Ground-state conditions on ⟨XX⟩ for the spin-1/2 anisotropic XY model in a field on the simple cubic lattice, η = 0.5, h = 2.5

Spins 1/2 with Pauli matrices X, Y, Z sit on the infinite simple cubic lattice. Its 3D cell has one site (A), and A(1,0,0) is A shifted by (1,0,0) cells. Each cell's three bonds are equivalent, with J = 1: A–A(1,0,0), A–A(0,1,0), A–A(0,0,1).
H = Σ J (XᵢXⱼ + η YᵢYⱼ) − h Σ Zᵢ counts each bond once, with η = 0.5 and h = 2.5. Bound x, the mean of ⟨XX⟩ over the bonds, from both sides, for every periodic state that has the least energy per site, e.

Bounds and ranges are rounded outwards (lower ends down, upper ends up), and a tiny safety margin can shift even round values. Widths and percentages come from the printed numbers.

Let x be the mean of ⟨XX⟩ over the bonds, y that of ⟨YY⟩ over the bonds and m that of ⟨Z⟩ over the sites. Then e = 3x + 1.5 y − 2.5 m. A ground state is stationary, ⟨[H, O]⟩ = 0 for any local O. It is also stable, ⟨P†[H, P]⟩ ≥ 0, as no local operator P can lower its energy (Bratteli–Kishimoto–Robinson). Both conditions are linear in the state, so they survive averaging over symmetries.

Call A site 0 and its neighbours A(1,0,0), A(−1,0,0), A(0,1,0), A(0,−1,0), A(0,0,1), A(0,0,−1) sites 1 to 6. Then
  [H, X₀]/2i = −2.5 Y₀ − 0.5 Z₀Y₁ − 0.5 Z₀Y₂ − 0.5 Z₀Y₃ − 0.5 Z₀Y₄ − 0.5 Z₀Y₅ − 0.5 Z₀Y₆
  [H, Y₀]/2i = 2.5 X₀ + Z₀X₁ + Z₀X₂ + Z₀X₃ + Z₀X₄ + Z₀X₅ + Z₀X₆
For P = aX₀ + ibY₀, stability reads a²(2.5 m − 3y) + 2ab(−2.5) + b²(2.5 m − 6x) ≥ 0 for all real a and b. In particular a = ±b gives 5m − 3y − 6x − 5 ≥ 0 and 5m − 3y − 6x + 5 ≥ 0.
Stationarity of Y₀X₁, with equivalent strings merged and A(2,0,0) as site 7 and A(1,1,0) as site 8, is
  0.5 m + 2.5 x − 2.5 y − 0.5 ⟨Y₀Z₁Y₇⟩ − 2⟨Y₀Z₁Y₈⟩ + ⟨Z₀X₁X₂⟩ + 4⟨Z₀X₁X₃⟩ = 0.

Any state bounds e from above. These repeat a unit along the given cell vectors, perhaps with commuting or disjoint gates on top, so that interval arithmetic can evaluate them on the infinite lattice.
optimized unit | repeated by | e ≤
two unentangled spins | (1,1,0) (1,0,1) (0,1,1) | −3.5208
two spins with 6 commuting gates exp(−iθSᶻSᶻ), one a bond, in local axes | (1,1,0) (1,0,1) (0,1,1) | −3.5366
one 16-site cluster | (2,−2,0) (1,1,2) (1,1,−2) | −3.5302
one 16-site cluster joined by four 4-site gates | (2,−2,0) (1,1,2) (1,1,−2) | −3.5344

The matrix ⟨P†Q⟩ over any list of operators is positive semidefinite in every state. A ground state averaged over symmetries keeps its energy, so entries can be equated under translations and 48 point operations, and many vanish or coincide by spin symmetries and time reversal. Optimizing over the remaining entries, or moments, is a semidefinite program, whose dual certificate is verified in interval arithmetic. The list is centred on A, with 1 included, and reach is the sum of an operator's sites' distances from the centre, in bonds. This positivity uses X, Y, Z to reach 2 (75); H's own bond strings to reach 1 (12); other Pauli strings on bonds to reach 1 (42); products of spins two steps apart to reach 2 (297). Stability uses X, Y, Z to reach 2 (75); bond strings to reach 1 (54). The equations come from those short products O of two listed operators whose commutator needs no new moment. Each row minimizes and maximizes x, and also e where no trial energy is assumed.
row | constraints | moments | equations | x | width, of the possible 2 | e | seconds for x
1 | positivity, and e at most the unentangled state's | 367 | 0 | −0.887 to −0.747 | 7.0% | ≥ −3.5416 | 2
2 | positivity, and e at most the best trial state's | 367 | 0 | −0.856 to −0.788 | 3.4% | ≥ −3.5416 | 2
3 | positivity and stationarity, with no trial state | 367 | 9 | −0.836 to 0.836 | 84% | −3.5414 to 3.5414 | 1
4 | row 3, and stability for P on one site | 367 | 9 | −0.836 to −0.011 | 41% | −3.5414 to −2.4999 | 2
5 | row 3, and stability for sums of one-site operators | 409 | 16 | −0.830 to −0.075 | 38% | −3.5414 to −2.5009 | 2
6 | row 5, with bond strings in those sums | 583 | 40 | −0.829 to −0.099 | 37% | −3.5414 to −2.5348 | 3
7 | row 6 without stationarity | 583 | 0 | −0.834 to −0.098 | 37% | −3.5416 to −2.5295 | 3
8 | row 6, and e at most the best trial state's | 583 | 40 | −0.829 to −0.813 | 0.80% | ≥ −3.5414 | 3
9 | row 8 with longer lists | 1421 | 88 | −0.829 to −0.816 | 0.65% | ≥ −3.5399 | 9

Row 9 takes X, Y, Z to reach 3 (189); H's own bond strings to reach 3 (72) for positivity and X, Y, Z to reach 3 (189) for stability. The trial energy alone (row 2) leaves a window of 0.068, stability and stationarity alone (row 6) leave 0.73, and together (row 8) they leave 0.016. With no wavefunction at all, the conditions prove e ≤ −2.5348, which is weaker than even the unentangled state.

The rows' certificates aren't printed. Row 9 gives the best lower bound on e, and a trial state the best upper one. So −3.5399 ≤ e ≤ −3.5366, which is 0.0158 to 0.0191 below the unentangled state's −3.5208. Diagonalizing 16 sites with periods (2,2,0) (2,−1,1) (1,−1,−2) gives an uncertified −3.5389.
The result is −0.829 ≤ x ≤ −0.816, from row 9. The unentangled state has −0.826, and the best trial state has −0.827. Row 8 also bounds other symmetry-averaged means:
mean | proved range
y | −0.052 to −0.027
m | 0.393 to 0.419
XX on A–A(1,1,0) (2 steps apart) | 0.815 to 0.834
XX on A–A(2,0,0) (2 steps apart) | 0.813 to 0.835
XX on A–A(1,1,1) (3 steps apart) | −0.839 to −0.810
XX on A–A(2,1,0) (3 steps apart) | −0.838 to −0.812

At other fields, row 6 needs no trial state to give:
h | x | e | width of e's range, relative to its lower end
1 | −0.964 to −0.080 | −3.1216 to −1.0169 | 67%
1.5 | −0.932 to −0.087 | −3.2206 to −1.5156 | 53%
2 | −0.888 to −0.093 | −3.3602 to −2.0227 | 40%
3 | −0.757 to −0.111 | −3.7648 to −3.0474 | 19%
3.5 | −0.670 to −0.108 | −4.0304 to −3.5568 | 12%
4.5 | −0.435 to −0.075 | −4.6926 to −4.5508 | 3.0%